³⁵Cl in the d5/2–s1/2–d3/2 shell model with a surface delta force

³⁵Cl is modelled as nine protons and ten neutrons outside an inert ¹⁶O core, in the finite basis of the orbits 0d5/2, 1s1/2 and 0d3/2 at ε = 0, 0.9 and 5.1 MeV. They interact only through the surface delta force −4πA δ(Ω₁₂), with all radial integrals set to 1 and A = 0.7 MeV for pairs of isospin 0 and 1 MeV for isospin 1. Bound the ground-state energy E, the lowest of 1,935 levels.

Bounds are rounded outwards (lower ones down, upper ones up). Gaps come from the printed numbers, and each set of other percentages is rounded to sum to 100%, counting any unlisted rest.

Diagonal elements of the interaction V, in MeV:
d5/2–d5/2, J = 0…5: −3.00, −1.14, −0.69, −0.64, −0.29, −1.00
d5/2–s1/2, J = 2, 3: −0.56, −1.40 (T = 0) and −1.20, 0 (T = 1)
d5/2–d3/2, J = 1…4: −2.52, −1.00, −0.52, −1.00 (T = 0) and 0, −0.34, 0, −1.14 (T = 1)
s1/2–s1/2, J = 0, 1: −1.00, −0.70
s1/2–d3/2, J = 1, 2: −1.40, −0.84 (T = 0) and 0, −0.80 (T = 1)
d3/2–d3/2, J = 0…3: −2.00, −0.84, −0.40, −0.84
Between J = 0 pairs in d5/2, s1/2, d3/2, V ≈ [−3.00, −1.73, −2.45; −1.73, −1.00, −1.41; −2.45, −1.41, −2.00].

Average over all determinants of protons (d5/2)⁶ (s1/2)² (d3/2)¹, neutrons (d5/2)⁶ (s1/2)² (d3/2)². Pair counts times means of the unrounded V, isospin 0 then 1, are 21·(−0.900) + 45·(−0.600) for d5/2–d5/2, 12·(−1.050) + 36·(−0.500) for d5/2–s1/2, 9·(−1.050) + 27·(−0.500) for d5/2–d3/2, 3·(−0.700) + 3·(−1.000) for s1/2–s1/2, 3·(−1.050) + 9·(−0.500) for s1/2–d3/2 and 1.25·(−0.840) + 1.75·(−0.667) for d3/2–d3/2. With Σε = 18.9, this centroid gives E ≤ −95.51.

H is the sum over 171 pairs of V + (ε₁ + ε₂)/18, whose lowest eigenvalues, with their (J, T), are at least −5.806 (0, 1), −4.001 (1, 0), −3.250 (2, 1) and −2.328 (3, 0). So E ≥ 171·(−5.806) ≥ −992.83. By Sasaki's bound one pair state holds at most (19 − 1)/2 = 9 pairs, so filling the multiplets gives E ≥ 27·(−5.806) + 27·(−4.001) + 117·(−3.250) ≥ −645.04.

Minimizing ⟨H⟩ over two-body density matrices that obey necessary conditions gives a lower bound. Coupled to good angular momentum, the matrix has 63 entries, with ⟨T²⟩ ≥ 3/4. D, Q and G require ⟨O†O⟩ ≥ 0 for O = aa, a†a† and a†a, and T1 and T2 require ⟨O†O + OO†⟩ ≥ 0 for a†a†a† and a†a†a, in blocks labelled by the rank and isospin of O. Where a row's optimum clearly violates a block not yet imposed, one is named.
conditions | blocks, largest size | E ≥ | gap | violated eigenvalue | time
D | 10, 5 | −992.69 | 17022% | G(1, 0): −14 | 30 ms
DQ | 20, 5 | −134.41 | 642% | G(1, 0): −1.0 | 40 ms
DG | 22, 8 | −107.08 | 121% | Q(2, 0): −0.14 | 70 ms
DQG | 32, 8 | −104.99 | 81% | T2(3/2, 1/2): −0.083 | 80 ms
+T1 | 45, 22 | −104.99 | 81% | T2(3/2, 1/2): −0.083 | 0.2 s
+T2 | 60, 66 | −103.40 | 51% | – | 1 s
From above, Hartree–Fock (0.2 s) gives −97.30 and diagonalization (1,935 states, 0.3 s) gives −100.75. So −103.40 ≤ E ≤ −100.75 MeV, with the lower bound from the +T2 row, whose own certificate isn't printed. Gaps to that upper bound are shares of 5.24 MeV, the trial state's gain below the centroid.

In the trial state, the DQG certificate's squares make up its gap of 4.24 MeV (G 79%, Q 21%). Of its 12 G blocks, these matter most. Listed, from unrounded values, are the lowest eigenvalue at the DQ optimum, the MeV lost if the block is dropped, its squares' value in the trial state, and the main transitions in its leading square.
block | eigenvalue | loss | value | transitions
(1, 0) | −1.01 | 5.5 | 1.03 | 87% d5/2→d5/2, 10% d3/2→d3/2
(3, 0) | −1.01 | 0.59 | 0.76 | 71% d5/2→d5/2, 11% d3/2→d5/2, 7% s1/2→d5/2
(2, 0) | −0.68 | 0.53 | 0.56 | 41% d3/2→d5/2, 16% d3/2→s1/2, 16% s1/2→d5/2
(1, 1) | −0.11 | 0.49 | 0.90 | 43% d3/2→d5/2, 31% d5/2→d5/2, 16% s1/2→s1/2
(2, 1) | −0.07 | 0.016 | 0.08 | 38% d3/2→d5/2, 33% d3/2→s1/2, 22% s1/2→d5/2

The orbits' occupations (uncertified), and the number of pairs in the fullest J = 0 isotriplet, with I the total spin:
optimum | d5/2 | s1/2 | d3/2 | pairs | ⟨I²⟩
DQ | 10.32 | 3.36 | 5.31 | 11.55 | −75.7
DQG | 11.11 | 3.46 | 4.44 | 3.80 | 0.01
+T1 | 11.11 | 3.46 | 4.44 | 3.80 | 0.01
+T2 | 11.24 | 3.55 | 4.20 | 3.39 | 0.4
Hartree–Fock | 11.75 | 3.67 | 3.58 | 2.88 | 10.7
diagonalization | 11.51 | 3.67 | 3.82 | 3.09 | 3.8
The +T2 optimum is still no state, as an odd number of nucleons has ⟨I²⟩ ≥ 3/4.

With ⟨H⟩ ≤ −100.74 (just above the upper bound) added, the last rung proves that the lowest state has, on average, 10.00 to 11.97 nucleons in d5/2, 2.43 to 4.00 in s1/2 and 3.12 to 5.73 in d3/2.